Temple's inequality by Wick ordering in two dimensions

(a) A particle in two dimensions has H = −∇² + V with V = x²y²/10 + y⁴/10 + x² + y² (ħ²/2m = 1). E₀ is its lowest energy. Enclose E₀ from the mean and variance of H in a Gaussian.
(b) As in (a), with V = x²y²/10 + y⁴/5 + x² + y².
(c) As in (a), with V = x²y²/10 + y⁴/4 + x² + y².

Bounds are rounded outwards (lower ones down, upper ones up), and energy variances are rounded up. Gaps and percentages come from the rounded numbers as printed.

(a) The ground state is unchanged by every reversal of coordinates that keeps V; let E₁ be the next such level. With V₀ = x² + y²,
  V − V₀ = y⁴/10 + x²y²/10
V₀'s first such excited state is the one that grows as x² times its Gaussian, at 1 + 1 + 2 + 2 = 6, so E₁ ≥ 6 = ρ. If E₁ ≥ ρ, then (H − E₀)(H − ρ) ≥ 0, so a state of mean energy η < ρ and variance σ² gives Temple's bounds η − σ²/(ρ − η) ≤ E₀ ≤ η.

If a Gaussian φ² gives x the variance α, the Wick powers :x²: = x² − α, :x³: = x³ − 3αx and :x⁴: = x⁴ − 6αx² + 3α² are orthogonal, with ⟨(:xⁿ:)²⟩ = n!αⁿ. Mixed powers are their products. In them, the constant term of Hφ/φ is η and the rest gives σ².

Take φ = e^(−x²/2 − 7y²/12), with variances (1/2, 3/7). Then
  Hφ/φ = x²y²/10 + y⁴/10 − 13y²/36 + 13/6
    = (1/10):x²y²: + (1/10):y⁴: + (3/70):x²: − (17/315):y²: + 307/147
  σ² = (1/10)²(9/49) + (1/10)²(1944/2401) + (3/70)²(1/2) + (17/315)²(18/49) ≤ 0.012
with 67% of that from :y⁴:. So η = 307/147 and E₀ ≥ 307/147 − 0.012/(6 − 307/147) > 2.0853.

So 2.0853 ≤ E₀ ≤ 2.0885, a gap of 0.15% of the zero-point energy. Numerically (uncertified) E₀ ≈ 2.08695. On the same scale the lower bound misses it by 0.079%, and the upper by 0.074%.

(b) With V₀ = x² + y²,
  V − V₀ = y⁴/5 + x²y²/10
V₀'s first such excited state is the one that grows as x² times its Gaussian, at 1 + 1 + 2 + 2 = 6, so E₁ ≥ 6 = ρ.

Take φ = e^(−x²/2 − 3y²/4), with variances (1/2, 1/3). Then
  Hφ/φ = x²y²/10 + y⁴/5 − 5y²/4 + 5/2
    = (1/10):x²y²: + (1/5):y⁴: + (1/30):x²: − (4/5):y²: + 13/6
  σ² = (1/10)²(1/9) + (1/5)²(8/27) + (1/30)²(1/2) + (4/5)²(2/9) ≤ 0.156
with 91% of that from :y²:. So η = 13/6 and E₀ ≥ 13/6 − 0.156/(6 − 13/6) = 36673/17250 > 2.1259.

Take φ = e^(−x²/2 − 5y²/8), with variances (1/2, 2/5). Then
  Hφ/φ = x²y²/10 + y⁴/5 − 9y²/16 + 9/4
    = (1/10):x²y²: + (1/5):y⁴: + (1/25):x²: − (13/400):y²: + 2141/1000
  σ² = (1/10)²(4/25) + (1/5)²(384/625) + (1/25)²(1/2) + (13/400)²(8/25) ≤ 0.0274
with 90% of that from :y⁴:. So η = 2141/1000 and E₀ ≥ 2141/1000 − 0.0274/(6 − 2141/1000) > 2.1338.

So 2.1338 ≤ E₀ ≤ 2.1410, a gap of 0.34% of the zero-point energy. Numerically (uncertified) E₀ ≈ 2.13841. On the same scale the lower bounds 2.1259 and 2.1338 miss it by 0.59% and 0.22%, and the upper bounds 2.1667 and 2.1410 by 1.3% and 0.12%.

(c) With V₀ = x² + y²,
  V − V₀ = y⁴/4 + x²y²/10
V₀'s first such excited state is the one that grows as x² times its Gaussian, at 1 + 1 + 2 + 2 = 6, so E₁ ≥ 6 = ρ.

Take φ = e^(−x²/2 − 3y²/4), with variances (1/2, 1/3). Then
  Hφ/φ = x²y²/10 + y⁴/4 − 5y²/4 + 5/2
    = (1/10):x²y²: + (1/4):y⁴: + (1/30):x²: − (7/10):y²: + 131/60
  σ² = (1/10)²(1/9) + (1/4)²(8/27) + (1/30)²(1/2) + (7/10)²(2/9) ≤ 0.13
with 84% of that from :y²:. So η = 131/60 and E₀ ≥ 131/60 − 0.13/(6 − 131/60) = 29531/13740 > 2.1492.

Take φ = e^(−x²/2 − 2y²/3), with variances (1/2, 3/8). Then
  Hφ/φ = x²y²/10 + y⁴/4 − 7y²/9 + 7/3
    = (1/10):x²y²: + (1/4):y⁴: + (3/80):x²: − (119/720):y²: + 8317/3840
  σ² = (1/10)²(9/64) + (1/4)²(243/512) + (3/80)²(1/2) + (119/720)²(9/32) ≤ 0.0395
with 75% of that from :y⁴:. So η = 8317/3840 and E₀ ≥ 8317/3840 − 0.0395/(6 − 8317/3840) > 2.1555.

So 2.1555 ≤ E₀ ≤ 2.1659, a gap of 0.48% of the zero-point energy. Numerically (uncertified) E₀ ≈ 2.16142. On the same scale the lower bounds 2.1492 and 2.1555 miss it by 0.57% and 0.27%, and the upper bounds 2.1834 and 2.1659 by 1.0% and 0.21%.